Sturmian bounds for H₆⁵⁺ as a piece of the square lattice

Nuclei 1–6, each of charge 1, are fixed in the xy plane at (0,0), (0,1), (0,2), (1,2), (2,2) and (3,2), in units of 1.5. An electron in ℝ³, at distances r₁, …, r₆ from them, has H = −½Δ − 1/r₁ − … − 1/r₆ in atomic units. We enclose its ground energy E.

Bounds are rounded outwards (lower ones down, upper ones up), and the ratios Mv/v up for E's lower bound and down for its upper one. Gaps and percentages of −E come from the printed bounds.

The point group is Cs, and no two sites are equivalent. The table gives the distances Rᵢⱼ, the potential of the other charges Zⱼ, and ⟨H⟩ (rounded up) in each nucleus's own 1s orbital. Distances, overlaps and matrices are shown rounded, but used unrounded.
site | to 1 | to 2 | to 3 | to 4 | to 5 | to 6 | Σ Zⱼ/Rᵢⱼ | 1s energy
1 | 0 | 1.5 | 3 | 3.35 | 4.24 | 5.41 | 1.72 | −2.13
2 | 1.5 | 0 | 1.5 | 2.12 | 3.35 | 4.74 | 2.31 | −2.62
3 | 3 | 1.5 | 0 | 1.5 | 3 | 4.5 | 2.22 | −2.54
4 | 3.35 | 2.12 | 1.5 | 0 | 1.5 | 3 | 2.44 | −2.74
5 | 4.24 | 3.35 | 3 | 1.5 | 0 | 1.5 | 2.20 | −2.52
6 | 5.41 | 4.74 | 4.5 | 3 | 1.5 | 0 | 1.62 | −2.03
Site 4 gives E ≤ −2.74, and merging all 6 units of charge gives E ≥ −18.

In the inner product of −½Δ + k²/2, k/rᵢ = Σₙ Pᵢₙ/n, where Pᵢₙ projects on the n² Sturmians of shell n about site i (hydrogen orbitals, all with exponent k). So H ≥ −k²/2 exactly when K = Σ ZᵢPᵢₙ/n is at most k (Birman–Schwinger). Past shell N, replacing 1/n by 1/(N+1) raises K and gives a lower bound on E, while replacing it by 0 gives an upper bound. As Σₙ Pᵢₙ = 1, either leaves a finite matrix.

For N = 1, K ≤ 3 + ½Σ ZᵢPᵢ₁, and that sum's nonzero eigenvalues are those of Mᵢⱼ = S(Rᵢⱼ)Zⱼ, with the overlap S(R) = (1+kR)e^(−kR). For a positive v, the top one lies between the least and greatest (Mv)ᵢ/vᵢ (Collatz–Wielandt). At k = 3.6, S(1.5) = 0.029, S(2.12) = 0.0042 and the rest are under 0.0005. Here are M and a v:
M | 1 | 2 | 3 | 4 | 5 | 6 | v | Mv/v
1 | 1 | 0.029 | <0.001 | <0.001 | <0.001 | <0.001 | 1 | 1.030
2 | 0.029 | 1 | 0.029 | 0.004 | <0.001 | <0.001 | 1 | 1.063
3 | <0.001 | 0.029 | 1 | 0.029 | <0.001 | <0.001 | 1 | 1.059
4 | <0.001 | 0.004 | 0.029 | 1 | 0.029 | <0.001 | 1 | 1.063
5 | <0.001 | <0.001 | <0.001 | 0.029 | 1 | 0.029 | 1 | 1.059
6 | <0.001 | <0.001 | <0.001 | <0.001 | 0.029 | 1 | 1 | 1.030
So K ≤ 3 + 1.063/2 ≤ 3.6, and E ≥ −6.48.
For the upper bound, K ≥ Σ ZᵢPᵢ₁. At k = 1.63, S(1.5) = 0.299, S(2.12) = 0.140, S(3) = 0.044, S(3.35) = 0.027, S(4.24) = 0.0079, S(4.5) = 0.0054, S(4.74) = 0.0038 and S(5.41) = 0.0015. Here are M and a v:
M | 1 | 2 | 3 | 4 | 5 | 6 | v | Mv/v
1 | 1 | 0.299 | 0.044 | 0.027 | 0.008 | 0.001 | 5 | 1.684
2 | 0.299 | 1 | 0.299 | 0.140 | 0.027 | 0.004 | 9 | 1.643
3 | 0.044 | 0.299 | 1 | 0.299 | 0.044 | 0.005 | 9 | 1.692
4 | 0.027 | 0.140 | 0.299 | 1 | 0.299 | 0.044 | 10 | 1.635
5 | 0.008 | 0.027 | 0.044 | 0.299 | 1 | 0.299 | 7 | 1.695
6 | 0.001 | 0.004 | 0.005 | 0.044 | 0.299 | 1 | 4 | 1.656
So K reaches 1.635 ≥ 1.63, and E ≤ −1.32845.

More shells, with k tuned, give these bounds in interval arithmetic. Only functions invariant under Cs are needed, as the ground state is positive.
N | functions | tail 6/(N+1) | lower | upper | gap/(−E) | time
1 | 6 | 3 | −6.23 | −1.35 | 162% | 50 ms
2 | 24 | 2 | −3.95 | −1.91 | 68% | 60 ms
3 | 60 | 3/2 | −3.34 | −2.37 | 32% | 50 ms
4 | 120 | 6/5 | −3.15 | −2.66 | 16% | 80 ms
6 | 336 | 6/7 | −3.05 | −2.93 | 4.0% | 0.2 s
8 | 720 | 2/3 | −3.026 | −2.992 | 1.1% | 0.6 s
11 | 1716 | 1/2 | −3.020 | −3.008 | 0.40% | 4.7 s
From N = 6 to 11 the gap falls like N^−3.8. The upper bound passes site 4's −2.74 by N = 6. An uncertified Ritz calculation in 294 Gaussians gives −3.016.

A cut only misprices the weight beyond it. Here, uncertified, are the N = 11 trial state's weights ⟨Pᵢₙ⟩ in percent, the Gaussians' ⟨1/rᵢ⟩ = −∂E/∂Zᵢ, and the same derivative of the N = 2 lower bound.
site | n=1 | 2 | 3 | 4 | 5 | 6 | 7 | 8 | n>8 | ⟨1/rᵢ⟩ | at N=2
1 | 1.8 | 6.7 | 17.1 | 25.6 | 23.6 | 13.7 | 4.9 | 2.4 | 4.2 | 0.394 | 0.874
2 | 20.4 | 26.1 | 26.6 | 15.7 | 6.0 | 2.4 | 1.0 | 0.5 | 1.3 | 0.747 | 1.24
3 | 24.9 | 34.5 | 25.1 | 9.2 | 3.6 | 1.2 | 0.4 | 0.3 | 0.8 | 0.833 | 1.35
4 | 37.6 | 31.8 | 20.0 | 6.9 | 1.9 | 0.7 | 0.3 | 0.2 | 0.6 | 0.963 | 1.33
5 | 9.2 | 15.6 | 24.6 | 24.1 | 15.0 | 6.1 | 2.0 | 1.2 | 2.2 | 0.551 | 0.983
6 | 0.5 | 2.3 | 7.3 | 14.8 | 21.1 | 22.3 | 15.6 | 7.2 | 8.9 | 0.302 | 0.819
So ⟨−½Δ⟩ ≈ −3.016 + 0.394 + 0.747 + 0.833 + 0.963 + 0.551 + 0.302 ≈ 0.77. Cutting only some sites from 8 shells to 2 drops the lower bound from −3.026 to −3.285 for {6} (8.6% of −E), −3.217 for {1} (6.3%), −3.159 for {5} (4.4%), −3.098 for {2} (2.4%), −3.068 for {3} (1.4%) and −3.054 for {4} (0.93%).

Changing the charge of {2}, at N = 8:
charge | E
0.25 | [−2.603, −2.575]
0.5 | [−2.723, −2.694]
0.75 | [−2.860, −2.830]
1 | [−3.026, −2.992]
1.25 | [−3.248, −3.196]
1.5 | [−3.555, −3.459]
E is concave in it, with slope −⟨1/r₂⟩. So the chords from 1 to 0.5 and 1.25 prove 0.53 ≤ ⟨1/r₂⟩ ≤ 1.03.